The magnetization curve of the spin-1 Ising–Heisenberg J₁–J₂ chain with single-ion anisotropy

Each site n ∈ ℤ has a spin Sₙ of length 1 (ħ = 1), and

H = H₀ − h Sᶻ_total, with H₀ = Σₙ [SᶻₙSᶻₙ₊₁ − 0.25 Sₙ·Sₙ₊₂ − 0.5 (Sᶻₙ)²].

Bound M, the ground state's Sᶻ per site, for h ≥ 0.

Bounds on energies, M and h are rounded outwards (lower ones down, upper ones up).

Let e(h) be the ground-state energy per site. At h = 2, the translates of

K = 0.5 Sᶻ₁Sᶻ₂ + 0.5 Sᶻ₂Sᶻ₃ − 0.25 S₁·S₃ − 0.5 (Sᶻ₂)² − 0.5 Sᶻ₁ − Sᶻ₂ − 0.5 Sᶻ₃

add up to H. The lowest sectors of K begin at −1.75 for total Sᶻ = −1 (6 states), −1.75 for 0 (7), −1.75 for 1 (6), −1.75 for 2 (3) and −1.75 for 3 (1). So e(2) ≥ −1.75.

Below, L ≤ e comes in the same way from clusters of up to five spins, with the best added operator that cancels between translates. A matrix-product state with ⟨H₀⟩ ≤ ε and magnetization m (both rounded safely) gives e ≤ U = ε − hm, rounded up. Reversing all spins shows that M ≥ 0 for h > 0. A ground state at h is a trial state at h′, so (h′ − h)M ≤ U(h) − L(h′), and the best h′ on each side gives the last column. A cluster certificate proves M = 1 for h > 2.001.

h | ε | m | U | L | proved M
0 | −1.74999 | 0 | −1.74999 | −1.75001 | within ±0.00001
0.2 | −1.74999 | 0 | −1.74999 | −1.75001 | 0 to 0.00001
0.4 | −1.74999 | 0 | −1.74999 | −1.75001 | 0 to 0.00001
0.6 | −1.74999 | 0 | −1.74999 | −1.75001 | 0 to 0.00001
0.8 | −1.74999 | 0 | −1.74999 | −1.75001 | 0 to 0.00001
1 | −1.74999 | 0 | −1.74999 | −1.75001 | 0 to 0.00001
1.2 | −1.74999 | 0 | −1.74999 | −1.75001 | 0 to 0.00002
1.4 | −1.74999 | 0 | −1.74999 | −1.75001 | 0 to 0.00002
1.6 | −1.74999 | 0 | −1.74999 | −1.75001 | 0 to 0.00003
1.8 | −1.74999 | 0 | −1.74999 | −1.75001 | 0 to 0.00005
2 | 0.25001 | 1 | −1.74999 | −1.75 | 0 to 1
2.2 | 0.25 | 1 | −1.95 | −1.95 | 1

The trial energy −1.74999 exceeds L(2) by at most 0.00001, so M ≤ 0.00001/(2 − h) below 2. For 0 < h ≤ 1.35, this keeps M within 0 to 0.00002. The trial state at h = 0 has, averaged over n, ⟨SᶻₙSᶻₙ₊₁⟩ = −1.000, ⟨Sₙ·Sₙ₊₂⟩ = 1.000 and ⟨(Sᶻₙ)²⟩ = 1.000.

At h = 1, the rows 0 and 2 give (−1.75001 + 1.74999)/1 ≤ M ≤ (−1.74999 + 1.75)/1.

The rounded table can't prove an exactly flat plateau, but it limits how wide one can be. A state of magnetization M has ⟨H₀⟩ ≥ L + hM for every row of the first table. To be a ground state it must lie at or below every trial energy, which is possible only between the fields listed here for chosen values of M.

M | ⟨H₀⟩ ≥ | lowest h | highest h
0 | −1.75 | 0 | (0.25 + 1.75)/1 ≤ 2.00
1/2 | −0.75 | (−0.75 + 1.74999)/0.5 ≥ 1.99 | (0.25 + 0.75)/(1 − 0.5) ≤ 2.00